Conserved strings in a cluster–Ising model on a star with three arms

Each site has a spin ½ with Pauli matrices X, Y, Z, and a string is a product of these. Find the lowest eigenvalue E₀, and the next, of
  (a) H = −3X₁Z₂Z₃Z₄ − 3Z₁X₂ − 3Z₁X₃ − 3Z₁X₄ + 2X₁X₂ + 2X₁X₃ + 2X₁X₄
  (b) H = −4X₁Z₂Z₃Z₄ − 4Z₁X₂ − 4Z₁X₃ − 4Z₁X₄ + 3X₁X₂ + 3X₁X₃ + 3X₁X₄
  (c) H = −2X₁Z₂Z₃Z₄ − 3Z₁X₂ − 3Z₁X₃ − 3Z₁X₄ − X₁X₂ − X₁X₃ − X₁X₄
  (d) H = −X₁Z₂Z₃Z₄ − Z₁X₂ − Z₁X₃ − Z₁X₄ − X₁X₂ − X₁X₃ − X₁X₄

Lower bounds are rounded down. Percentages come from the rounded numbers as printed.

(a) A sum Σ aP of mutually anticommuting strings squares to Σ a², so it is at least −√(Σ a²). Splitting the terms into such groups,
  2X₁X₂ − 3Z₁X₂ ≥ −√(4 + 9) = −√13
  2X₁X₃ − 3Z₁X₃ ≥ −√(4 + 9) = −√13
  2X₁X₄ − 3Z₁X₄ ≥ −√(4 + 9) = −√13
  −3X₁Z₂Z₃Z₄ ≥ −3
and E₀ ≥ −3 − 3√13 ≥ −13.8167.

The independent strings q₁ = X₂X₃, q₂ = X₂X₄ and q₃ = Y₁Y₂Z₃Z₄ commute with each other and with every term, so each can be set to ±1. Since X₁Z₂Z₃Z₄ = q₃·Z₁X₂, Z₁X₃ = q₁·Z₁X₂, Z₁X₄ = q₂·Z₁X₂, X₁X₃ = q₁·X₁X₂, X₁X₄ = q₂·X₁X₂,
  H = (−3q₃ − 3 − 3q₁ − 3q₂)Z₁X₂ + (2 + 2q₁ + 2q₂)X₁X₂.
Here Z₁X₂ and X₁X₂ anticommute. In a sector their sum is traceless, and gives a square root with either sign.

Each row is a sector. Its lowest level is the constant, if any, minus the length of each vector of coefficients.
q₁ q₂ q₃ | coefficients of Z₁X₂, X₁X₂ | lowest level
+ + + | (−12, 6) | −6√5 ≈ −13.416
+ + − | (−6, 6) | −6√2 ≈ −8.485
+ − + | (−6, 2) | −2√10 ≈ −6.325
+ − − | (0, 2) | −2
− + + | (−6, 2) | −2√10 ≈ −6.325
− + − | (0, 2) | −2
− − + | (0, −2) | −2
− − − | (6, −2) | −2√10 ≈ −6.325

Each choice of the q's and of the roots' signs holds one state. So E₀ = −6√5 ≈ −13.4164, with one state. The next level is −6√2, and the gap is −6√2 + 6√5 ≈ 4.9311. The first bound was 3.0% too low.

(b) Grouping the terms,
  3X₁X₂ − 4Z₁X₂ ≥ −√(9 + 16) = −5
  3X₁X₃ − 4Z₁X₃ ≥ −√(9 + 16) = −5
  3X₁X₄ − 4Z₁X₄ ≥ −√(9 + 16) = −5
  −4X₁Z₂Z₃Z₄ ≥ −4
and E₀ ≥ −19.

As before,
  H = (−4q₃ − 4 − 4q₁ − 4q₂)Z₁X₂ + (3 + 3q₁ + 3q₂)X₁X₂.

q₁ q₂ q₃ | coefficients of Z₁X₂, X₁X₂ | lowest level
+ + + | (−16, 9) | −√337 ≈ −18.358
+ + − | (−8, 9) | −√145 ≈ −12.042
+ − + | (−8, 3) | −√73 ≈ −8.544
+ − − | (0, 3) | −3
− + + | (−8, 3) | −√73 ≈ −8.544
− + − | (0, 3) | −3
− − + | (0, −3) | −3
− − − | (8, −3) | −√73 ≈ −8.544

Each choice of the q's and of the roots' signs holds one state. So E₀ = −√337 ≈ −18.3576, with one state. The next level is −√145, and the gap is −√145 + √337 ≈ 6.3160. The first bound was 3.5% too low.

(c) Grouping the terms,
  −X₁X₂ − 3Z₁X₂ ≥ −√(1 + 9) = −√10
  −X₁X₃ − 3Z₁X₃ ≥ −√(1 + 9) = −√10
  −X₁X₄ − 3Z₁X₄ ≥ −√(1 + 9) = −√10
  −2X₁Z₂Z₃Z₄ ≥ −2
and E₀ ≥ −2 − 3√10 ≥ −11.4869.

As before,
  H = (−2q₃ − 3 − 3q₁ − 3q₂)Z₁X₂ + (−1 − q₁ − q₂)X₁X₂.

q₁ q₂ q₃ | coefficients of Z₁X₂, X₁X₂ | lowest level
+ + + | (−11, −3) | −√130 ≈ −11.402
+ + − | (−7, −3) | −√58 ≈ −7.616
+ − + | (−5, −1) | −√26 ≈ −5.099
+ − − | (−1, −1) | −√2 ≈ −1.414
− + + | (−5, −1) | −√26 ≈ −5.099
− + − | (−1, −1) | −√2 ≈ −1.414
− − + | (1, 1) | −√2 ≈ −1.414
− − − | (5, 1) | −√26 ≈ −5.099

Each choice of the q's and of the roots' signs holds one state. So E₀ = −√130 ≈ −11.4018, with one state. The next level is −√58, and the gap is −√58 + √130 ≈ 3.7860. The first bound was 0.75% too low.

(d) Grouping the terms,
  −X₁X₂ − Z₁X₂ ≥ −√(1 + 1) = −√2
  −X₁X₃ − Z₁X₃ ≥ −√(1 + 1) = −√2
  −X₁X₄ − Z₁X₄ ≥ −√(1 + 1) = −√2
  −X₁Z₂Z₃Z₄ ≥ −1
and E₀ ≥ −1 − 3√2 ≥ −5.2427.

As before,
  H = (−q₃ − 1 − q₁ − q₂)Z₁X₂ + (−1 − q₁ − q₂)X₁X₂.

q₁ q₂ q₃ | coefficients of Z₁X₂, X₁X₂ | lowest level
+ + + | (−4, −3) | −5
+ + − | (−2, −3) | −√13 ≈ −3.606
+ − + | (−2, −1) | −√5 ≈ −2.236
+ − − | (0, −1) | −1
− + + | (−2, −1) | −√5 ≈ −2.236
− + − | (0, −1) | −1
− − + | (0, 1) | −1
− − − | (2, 1) | −√5 ≈ −2.236

Each choice of the q's and of the roots' signs holds one state. So E₀ = −5, with one state. The next level is −√13, and the gap is 5 − √13 ≈ 1.3944. The first bound was 4.9% too low.